One electron on the bare nuclei of C₄H₇NSi (SMILES [SiH3]c1ccc[nH]1)

The 13 nuclei of C₄H₇NSi are fixed by this idealized Z-matrix, in bohr and degrees:
Si1
C2 Si1 3.55
C3 C2 2.65 Si1 131
C4 C3 2.65 C2 109 Si1 180
C5 C4 2.6 C3 107 C2 0
N6 C5 2.6 C4 108 C3 0
H7 Si1 2.8 C2 109 C3 60
H8 Si1 2.8 C2 108 C3 180
H9 Si1 2.8 C2 109 C3 −60
H10 C3 2.05 C2 125 Si1 0
H11 C4 2.05 C3 127 C2 180
H12 C5 2.05 C4 131 C3 180
H13 N6 1.9 C2 125 Si1 0
One nonrelativistic electron in ℝ³ has H = −½Δ − Σ Zᵢ/rᵢ in atomic units. We enclose the deepest levels of this ion, C₄H₇NSi⁵¹⁺.

Bounds are rounded outwards (lower ones down, upper ones up). Percentages come from the printed numbers.

Near a nucleus Z, the other 12 attract by Φ + U₁ + U₂ + …, where the multipole Uₗ has the angular mean square (Mₗrˡ)²/(2l+1), so M₁ is the field. Its 1s level should be near e = −Z²/2 − Φ. Distances are shown rounded, but all sums use them unrounded.
Si1: Φ = 6/3.55 + 6/5.65 + 6/7.81 + 6/7.68 + 7/5.44 + 3×1/2.8 + 1/6.24 + 1/9.72 + 1/9.45 + 1/5.82 ≈ 7.200, so e ≈ −105.200. The fields, 0.48 from C2, 0.24 from N6, 0.19 from C3, 0.13 from H7 and 8 more, combine to M₁ = 1.01; M₂ = 0.178 and M₃ = 0.076.

Cutting space into disjoint balls and their exterior, with Neumann conditions, lowers every level. For a nucleus alone in a ball of radius d, the slopes of hydrogen's regular s and p solutions at Zd give floors, in units of Z²: Si (d = 1) has its first two levels above −0.501×196 and −0.127×196; N (d = 0.7) has no level under −0.508×49; C (d = 0.7) has no level under −0.522×36; H (d = 0.6) has no level under −2.557. In N6's ball the others attract by at most Σ Z/(distance − 0.7) ≈ 14/4.74 + 6/1.90 + 6/3.48 + 6/3.51 + 6/1.9 + 2×1/6.53 + 1/5.17 + 1/5.46 + 1/5.49 + 1/3.36 + 1/1.2, which rounds up to 14.8. The exterior's potential is harmonic, so it is lowest on some ball's surface. For each ball, here are that attraction, the floors under its first two levels, and the floor under the potential on its surface.
ball | others | first | second | surface
Si1 | 9.3 | −107.5 | −34.2 | −23.3
C2 | 16.7 | −35.5 | – | −25.3
C3 | 14.6 | −33.4 | – | −23.2
C4 | 13.8 | −32.6 | – | −22.4
C5 | 14.2 | −33.0 | – | −22.8
N6 | 14.8 | −39.7 | – | −24.8
H13 (the worst H) | 14.9 | −17.5 | – | −16.6
So at most one level lies under ρ = −39.7, set by N6's first level, and the ground energy is at least −107.5, against −1352 for the united atom. The balls tried give no ρ a full hartree above the 1s levels of C and N, so those aren't enclosed.

With that count, Temple's lower bound lies about σ²/(−39.7 − e) under the energy of a trial function with variance σ². A plain 1s has σ² ≈ M₁²/Z² + 9M₂²/2Z⁴ + 45M₃²/Z⁶. The factor 1 + Σ Uₗ(1/(lZ²) + r/((l+1)Z)), over l ≤ L, cancels those multipoles and gains about 9M₁²/4Z⁴ + 15M₂²/2Z⁶ + 525M₃²/8Z⁸.
Si1: σ² ≈ 1.01²/196 + 0.178²/8537 + 0.076²/167323 ≈ 0.0052, and with every remainder bounded it is at most 0.0052, costing 0.0052/65.5 = 7.9×10⁻⁵. Polarizing gains 6.0×10⁻⁵ + 3.2×10⁻⁸ + 2.6×10⁻¹⁰, and leaves σ² ≤ 4.2×10⁻⁶, 6.3×10⁻⁸, 2.6×10⁻⁸ for L = 1, 2, 3.

Temple's and Ritz's bounds take 0.1 s of interval arithmetic. The table has the level's enclosure without polarization, its widths before rounding as L grows, and the best enclosure.
level | near | L=0 | widths at L=1, 2, 3 | best | width/Φ
1 | Si1 | [−105.200240, −105.200160] | 6×10⁻⁸, 9×10⁻¹⁰, 3×10⁻¹⁰ | [−105.200219831, −105.200219830] | 1×10⁻⁸%

To more digits Si1's e is in [−105.2001605, −105.2001604], so level 1 lies between 5.93×10⁻⁵ and 5.95×10⁻⁵ below it. The balls' −107.5 was 2.2% too low.